Two bosons in a tilted box with two barriers, in one dimension

Two bosons (ħ = m = 1) move in the continuum between hard walls at x = ±4, in the potential v(x) = χ[−1.75, −1.25] + 0.5x + 4χ[1, 2], where χ is 1 on its interval and 0 elsewhere. They have the softened dipolar repulsion w(r) = 2/(r² + 0.5625)^(3/2). E is the lowest level, and E′ the second level.

Bounds, including those on w, one-particle levels and Onsager's cost, are rounded outwards (lower ones down, upper ones up). Tabulated gaps come from the printed numbers.

The lowest one-particle levels are:
orbital | free wavenumber | energy to first order in v | certified at least
1 | (1/8)π | 0.077 + 0.773 | −0.754
2 | (1/4)π | 0.308 + 0.924 | 0.202
3 | (3/8)π | 0.694 + 0.146 | 1.069
4 | (1/2)π | 1.234 + 0.563 | 2.135
Dropping w gives E ≥ −2 × 0.754 = −1.508, and w ≥ w(8) ≥ 0.003 raises that to −1.505.

Onsager: w is positive definite, so the two particles with countercharges 0.7 and 0.4 at −2.75 and −0.5 have energy ≥ 0, self-terms included. In place of their repulsion, v gains 0.7w(|x + 2.75|) + 0.4w(|x + 0.5|), at a cost of ½(2 + 0.7² + 0.4²)w(0) + 0.28w(2.25) ≤ 6.324. The new levels give E ≥ 2 × 1.173 − 6.324 = −3.978, worse than dropping w.

A preliminary trial state gives E ≤ −0.27. Bazley's inequality w ≥ P[P(w + c)⁻¹P]⁻¹P − c holds for any projection P and shift c > 0. If P keeps the orbital products with energy under the cutoff −0.27 + c, all others stay at or above −0.27, and a finite matrix gives the bound. For the orbitals (1,1) alone, ⟨w⟩ ≈ 2.480 would become 1/0.2985 − 1.5 ≈ 1.850 at c = 1.5. The cutoff 1.23 keeps (1,1), (1,2), (1,3) and (2,2), where 1/(w + 1.5) ≈ [[0.299, −0.065, 0.008, −0.044], [−0.065, 0.458, −0.129, 0.069], [0.008, −0.129, 0.404, −0.037], [−0.044, 0.069, −0.037, 0.377]]. From unrounded entries and orbital energies, H becomes [[0.4946, 0.4804, 0.1118, 0.3324], [0.4804, 0.4680, 0.7661, −0.3291], [0.1118, 0.7661, 1.5462, 0.1376], [0.3324, −0.3291, 0.1376, 1.6670]], which gives −0.280. The best trial state's main configurations in the first eight orbitals have these uncertified weights.
orbitals | energy | in that matrix's lowest state | in the best trial state
(1,2) | −0.754 + 0.202 = −0.552 | 0.5715 | 0.5770
(1,1) | −2 × 0.754 = −1.508 | 0.2793 | 0.2572
(1,3) | −0.754 + 1.069 = 0.315 | 0.0918 | 0.0960
(2,2) | 2 × 0.202 = 0.404 | 0.0574 | 0.0601
(2,3) | 0.202 + 1.069 = 1.271 | left out | 0.0063
(3,3) | 2 × 1.069 = 2.138 | left out | 0.0016
(1,4) | −0.754 + 2.135 = 1.381 | left out | 0.0010
all others | – | under 0.0005 | 0.0008

Rayleigh–Ritz gives upper bounds, and gaps are relative to w's effect, 1.23.
c | cutoff | states | lower | upper | gap | time
1.5 | 1.23 | 4 | −0.280 | −0.246 | 2.8% | 40 ms
3 | 2.73 | 10 | −0.2748 | −0.2717 | 0.25% | 40 ms
10 | 9.73 | 43 | −0.27382 | −0.27370 | 0.0098% | 40 ms
30 | 29.73 | 143 | −0.273798 | −0.273761 | 0.0030% | 60 ms
So −0.273798 ≤ E ≤ −0.273761. Even without w, the enclosures of the orbital energies would leave a gap of 1.8×10⁻⁵. The trial state has ⟨w⟩ ≈ 0.362 and largest natural occupations 1.419, 0.564, 0.017, under 0.001.

The same method encloses the other states.
state | bound without w | main orbitals and weight | lower | upper | minus E
second level | −0.552 | (1,1), 46% | 0.613605 | 0.613680 | [0.887366, 0.887478]
third level | 0.315 | (1,5), 39% | 1.48944 | 1.48959 | [1.763201, 1.763388]

Other repulsions give:
w | E | E′ − E
0.2/(r² + 0.5625)^(3/2) | [−1.26706, −1.26703] | [0.82933, 0.82941]
0.5/(r² + 0.5625)^(3/2) | [−0.94971, −0.94966] | [0.66379, 0.66388]
1/(r² + 0.5625)^(3/2) | [−0.57639, −0.57634] | [0.57566, 0.57578]
3/(r² + 0.5625)^(3/2) | [−0.13034, −0.13029] | [1.10807, 1.10823]